The lowest energy per electron in the attractive Hubbard model on the star lattice

Spin-½ electrons move on an infinite two-dimensional lattice with sites A, B, C, D, E and F in each cell. Each cell's bonds, with the far end's cell offset in brackets, are of two types:
  α (in triangles): A–B, A–C, B–C, D–E, D–F, E–F, with t = 1
  β (between triangles): A–D, E–B(1,0), F–C(0,1), with t = 0.5
Each site has three bonds.

  H = −Σ_bonds t T_ij + Σ_sites U d_i,

with T_ij = Σ_σ (c†_iσ c_jσ + h.c.), n_i = n_i↑ + n_i↓ and d_i = n_i↑ n_i↓. Here U = −3. What is the least x = x_c for which H + xN ≥ 0 at every electron number N? Then −x_c is the infimum of the energy per electron.

Bounds are rounded outwards (lower ones down, upper ones up), and Lanczos's values of Δ up. Percentages come from the printed bounds.

A lower bound on x_c. A pair of energy Δ shows that x_c ≥ −Δ/2. At wave vector k the one-electron levels solve ε⁶ − 6.75ε⁴ + 4ε³ + (10.6875 − 0.5 cos k₁ − 0.5 cos k₂ − 0.5 cos(k₁ − k₂))ε² − (12 − cos k₁ − cos k₂ − cos(k₁ − k₂))ε + 3.234375 − 0.375 cos k₁ − 0.375 cos k₂ − 0.375 cos(k₁ − k₂) = 0. Apply c†_A↑ c†_A↓ + c†_B↑ c†_B↓ + c†_C↑ c†_C↓ + c†_D↑ c†_D↓ + c†_E↑ c†_E↓ + c†_F↑ c†_F↓, summed over the cells R with phase exp(ik·R) at k = (0, 0), to the empty lattice. Lanczos's recursion from this state has the diagonal elements −3, −16/9, 41/99, −1051/407, 1201/1739 and squared couplings 9, 176/81, 666/121, 2068/1369. Two vectors give Δ = −43/18 − √(121/324 + 9) ≤ −5.4504, and further ones −5.6002, −5.6633 and −5.6707.
A larger basis has every configuration, up to translation, that H reaches in a few steps from a pair within one site. With 132 of them, the lowest Δ is about −5.671 at k = (0, 0), −5.645 at (0, π/2), −5.600 at (0, π), −5.637 at (π/3, −π/3), −5.659 at (π/3, π/3), −5.561 at (2π/3, −2π/3) and −5.627 at (2π/3, 2π/3). At k = (0, 0) the proved bounds are:
steps | configurations | x_c is at least
1 | 24 | 2.7403
2 | 48 | 2.8063
3 | 84 | 2.8324
4 | 132 | 2.8357
6 | 288 | 2.8375
9 | 612 | 2.8376
Going on to 888 configurations adds nothing at this precision.
One electron at k = (0, 0) has energy at most −2.5000, so x_c ≥ 2.5, which is no better.

An upper bound. Spread the terms of one cell of H + xN over equivalent places in a cluster operator h, or in several (I, II, …). The whole is then a positive sum of symmetric copies of these, so if the empty state is lowest in each, it is an exact ground state. The table has the least x for which this was proved, with each type of term's total shared equally and with the shares optimized. In equal sharing, each of several clusters counts once for every symmetric copy that it has per cell. All sites are equivalent. Sites are named by position, so B10 is site B of cell (1,0).
row | sites | bonds | equal weights | optimized | excess over 2.8376 | seconds
(a) | A00 B00; A00 D00 | 1α; 1β | 3.843 | 3.361 | 18% | <0.1
(b) | A00 B00 D00 | 1α 1β | 3.903 | 3.158 | 11% | <0.1
(c) | A00 B00 C00 D00 | 3α 1β | 3.395 | 3.030 | 6.8% | <0.1
(d) | A00 B00 C00 D00 E00 | 4α 1β | 3.329 | 2.983 | 5.1% | 0.1
(e) | A00 D00 E00 F00 C01 | 3α 2β | 3.999 | 2.973 | 4.8% | 0.1
(f) | A00 B00 C00 D00 E00 F00 | 6α 1β | 3.190 | 2.941 | 3.6% | 0.2
(g) | A00 D00 E00 F00 C01 B10 | 3α 3β | 4.638 | 2.940 | 3.6% | 0.2
(h) | A00 B00 C00 D00 E00 F00 C01 | 6α 2β | 3.194 | 2.915 | 2.7% | 1
(i) | A00 B00 C00 D00 E00 F00 C01 B10 | 6α 3β | 3.446 | 2.900 | 2.2% | 4

Row (a), with sites numbered from 1 as listed, has bonds α 12 in I and β 12 in II. At x = 3.37, take
  h on I = −6 T_12 − 14.4(d_1 + d_2)/2 + 16.168(n_1 + n_2)/2.
  h on II = −1.5 T_12 − 3.6(d_1 + d_2)/2 + 4.052(n_1 + n_2)/2.
With 1, 2, … electrons the lowest levels are all positive: about 2.08, 0.04, 11.05, 17.94 on I; 0.53, 0.02, 2.78, 4.50 on II. So x_c ≤ 3.37. The table's 3.361 has a separate certificate, not shown, with less rounded coefficients.

Row (b) has bonds α 12, β 13. At x = 3.16, take
  h = −6 T_12 − 1.5 T_13 − 12.283 d_1 − 6.658 d_2 + 0.941 d_3 + 11.119 n_1 + 7.478 n_2 + 0.363 n_3.
The levels are all positive: about 0.006, 0.01, 0.91, 2.33, 13.81, 19.92. So x_c ≤ 3.16. The table's 3.158 has a separate certificate.

Row (d) has bonds α 12 13 23 45, β 14. At x = 2.99, take
  h = −4.916(T_12 + T_13)/2 − 0.427 T_23 − 0.657 T_45 − 1.5 T_14 − 10.188 d_1 − 5.572(d_2 + d_3)/2 − 2.708 d_4 + 0.468 d_5 + 8.841 n_1 + 6.343(n_2 + n_3)/2 + 2.533 n_4 + 0.223 n_5.
The levels are all positive: about 0.009, 0.02, 0.18, 0.60, 2.32, 3.39, 6.12, 7.21, 14.73, 17.88. So x_c ≤ 2.99. The table's 2.983 has a separate certificate.

Row (f) has bonds α 12 13 23 45 46 56, β 14. At x = 2.95, take
  h = −6.407(T_12 + T_13 + T_45 + T_46)/4 + 0.407(T_23 + T_56)/2 − 1.5 T_14 − 14.644(d_1 + d_4)/2 − 3.356(d_2 + d_3 + d_5 + d_6)/4 + 12.557(n_1 + n_4)/2 + 5.143(n_2 + n_3 + n_5 + n_6)/4.
The levels are all positive: about 0.33, 0.02, 0.54, 0.62, 1.47, 1.81, 2.66, 3.00, 6.91, 9.31, 14.58, 17.40. So x_c ≤ 2.95. The table's 2.941 has a separate certificate.

Row (i) is best, and equal weights reach only 3.19. Result: 2.8376 ≤ x_c ≤ 2.9. So no larger complex can lie more than 0.0624 per electron below the best of the trial states. The upper bound comes from row (i), by a separate certificate that is not shown.